An organic radical with 21 nuclei, in a field

An electron spin 1/2 has H = 40 Sᶻ + Σ A S·I (model values, MHz) with 2 × ¹H (I = 1/2, A = 6), 9 × ¹H (I = 1/2, A = −1), 9 × ¹⁹F (I = 1/2, A = −12) and 1 × ¹⁴N (I = 1, A = −20). Bound the lowest energy E at M = Sᶻ + Σ Iᶻ = −17/2, 1/2 and 7/2.

Bounds are rounded outwards (lower ones down, upper ones up), and the pieces' minima and the coefficients in Hψ/ψ are rounded down. Gains and percentages come from the printed bounds.

A star of bonds has no sign problem, so by Perron–Frobenius each group's total spin K is maximal in the lowest state, K = (1, 9/2, 9/2, 1). Give each a piece A S·K + βSᶻ − μm, with m = Sᶻ + Kᶻ. These sum to H − μM if Σβ = 40 + 3μ, and then E ≥ μM + the sum of their minima. Their lower Breit–Rabi levels are −A/4 − μm − ½√(A²(K+½)² + 2Aβm + β²), or AK/2 ± β/2 − μm in the stretched states m = ±(K+½). With μ = 0, β = (40, 0, 0, 0) gives E ≥ −23.415 − 2.250 − 27.000 − 10.000 = −62.665 at every M.

Barta's bound is E ≥ min Hψ/ψ for any ψ > 0, with the off-diagonal elements made negative. View a group as 2K qubits with n up, and take ψ = Π zⁿ. To the diagonal energy, flip-flops add −Σ|A|z(2K − n)/2 with the electron up, and −Σ|A|n/(2z) with it down.

M = −17/2. The basis state Sᶻ = −1/2, Kᶻ = (1, −7/2, −9/2, −1) gives E ≤ −(40 + 6×1 + 1×7/2 + 12×9/2 + 20×1)/2 = −61.75. With μ = 0.3 the minima are:
  A = 6, β = 29.79, at m = 1/2: −1.5 − 0.15 − ½√(9² + 178.74 + 29.79²) ≥ −18.586
  A = −1, β = 7.05, at m = −5 (stretched): −2.25 − 3.525 + 1.5 ≥ −4.275
  A = −12, β = 3.14, at m = −4: 3 + 1.2 − ½√(60² + 301.44 + 3.14²) ≥ −27.071
  A = −20, β = 0.92, at m = −3/2 (stretched): −10 − 0.46 + 0.45 ≥ −10.010
So E ≥ −18.586 − 4.275 − 27.071 − 10.010 − 2.55 = −62.492. With z = (5.96, 1.696, 1.035, 1.021), Hψ/ψ is at least:
  electron up, Σn = 2: −63.452 + 20.88n₁ + 0.348n₂ + 0.21n₃ + 0.21n₄, least at (0, 0, 2, 0): −63.032
  electron down, Σn = 3: −56.25 − 3.504n₁ + 0.205n₂ + 0.202n₃ + 0.205n₄, least at (2, 0, 1, 0): −63.056
So E ≥ −63.056 by Barta. Diagonalizing 28 states certifies [−62.06819, −62.06818], with ⟨Kᶻ⟩ ≈ (0.97, −3.52, −4.47, −0.99).

M = 1/2. The basis state Sᶻ = −1/2, Kᶻ = (1, 9/2, −7/2, −1) gives E ≤ −(40 + 6×1 − 1×9/2 + 12×7/2 + 20×1)/2 = −51.75. With μ = 1.4 the minima are:
  A = 6, β = 12.4, at m = 1/2: −1.5 − 0.7 − ½√(9² + 74.4 + 12.4²) ≥ −10.992
  A = −1, β = 9.5, at m = 4: 0.25 − 5.6 − ½√(5² − 76 + 9.5²) ≥ −8.483
  A = −12, β = 17.6, at m = −4: 3 + 5.6 − ½√(60² + 1689.6 + 17.6²) ≥ −28.815
  A = −20, β = 4.7, at m = −3/2 (stretched): −10 − 2.35 + 2.1 ≥ −10.250
So E ≥ −10.992 − 8.483 − 28.815 − 10.250 + 0.7 = −57.84. With z = (3.1, 5, 1.3, 1.2), Hψ/ψ is at least:
  electron up, Σn = 11: −79.05 + 12.3n₁ + 2n₂ + 1.8n₃ + 2n₄, least at (0, 2, 9, 0): −58.85
  electron down, Σn = 12: −56.25 − 3.968n₁ + 0.4n₂ + 1.384n₃ + 1.666n₄, least at (2, 9, 1, 0): −59.202
So E ≥ −59.202 by Barta. Diagonalizing 161 states certifies [−56.0052, −56.0051], with ⟨Kᶻ⟩ ≈ (0.94, 4.45, −3.58, −0.86).

M = 7/2. The basis state Sᶻ = −1/2, Kᶻ = (1, 9/2, −1/2, −1) gives E ≤ −(40 + 6×1 − 1×9/2 + 12×1/2 + 20×1)/2 = −33.75. With μ = 2.3 the minima are:
  A = 6, β = 4, at m = 1/2: −1.5 − 1.15 − ½√(9² + 24 + 4²) ≥ −8.150
  A = −1, β = 6.9, at m = 4: 0.25 − 9.2 − ½√(5² − 55.2 + 6.9²) ≥ −11.037
  A = −12, β = 28, at m = −1: 3 + 2.3 − ½√(60² + 672 + 28²) ≥ −30.253
  A = −20, β = 8, at m = −1/2: 5 + 1.15 − ½√(30² + 160 + 8²) ≥ −10.614
So E ≥ −8.150 − 11.037 − 30.253 − 10.614 + 8.05 = −52.004. With z = (1.82, 7.64, 1.55, 1.27), Hψ/ψ is at least:
  electron up, Σn = 14: −98.15 + 8.46n₁ + 3.32n₂ + 3.3n₃ + 2.7n₄, least at (0, 3, 9, 2): −53.09
  electron down, Σn = 15: −56.25 − 4.649n₁ + 0.434n₂ + 2.129n₃ + 2.125n₄, least at (2, 9, 2, 2): −53.134
So E ≥ −53.134 by Barta. Diagonalizing 117 states certifies [−48.9880, −48.9879], with ⟨Kᶻ⟩ ≈ (0.85, 4.43, −1.03, −0.43).

Each bound's distance from the upper end of E's enclosure, relative to that end's gain below the basis state. The last two bounds optimize a log ψ that is quadratic in the n's:
M | gain | pieces | Barta | quadratic, lower | quadratic, upper
−17/2 | 0.31818 | 133% | 310% | −62.123 (17%) | −62.06791 (0.085%)
1/2 | 4.2551 | 43% | 75% | −56.62 (14%) | −56.0010 (0.096%)
7/2 | 15.2379 | 20% | 27% | −49.41 (2.8%) | −48.9859 (0.013%)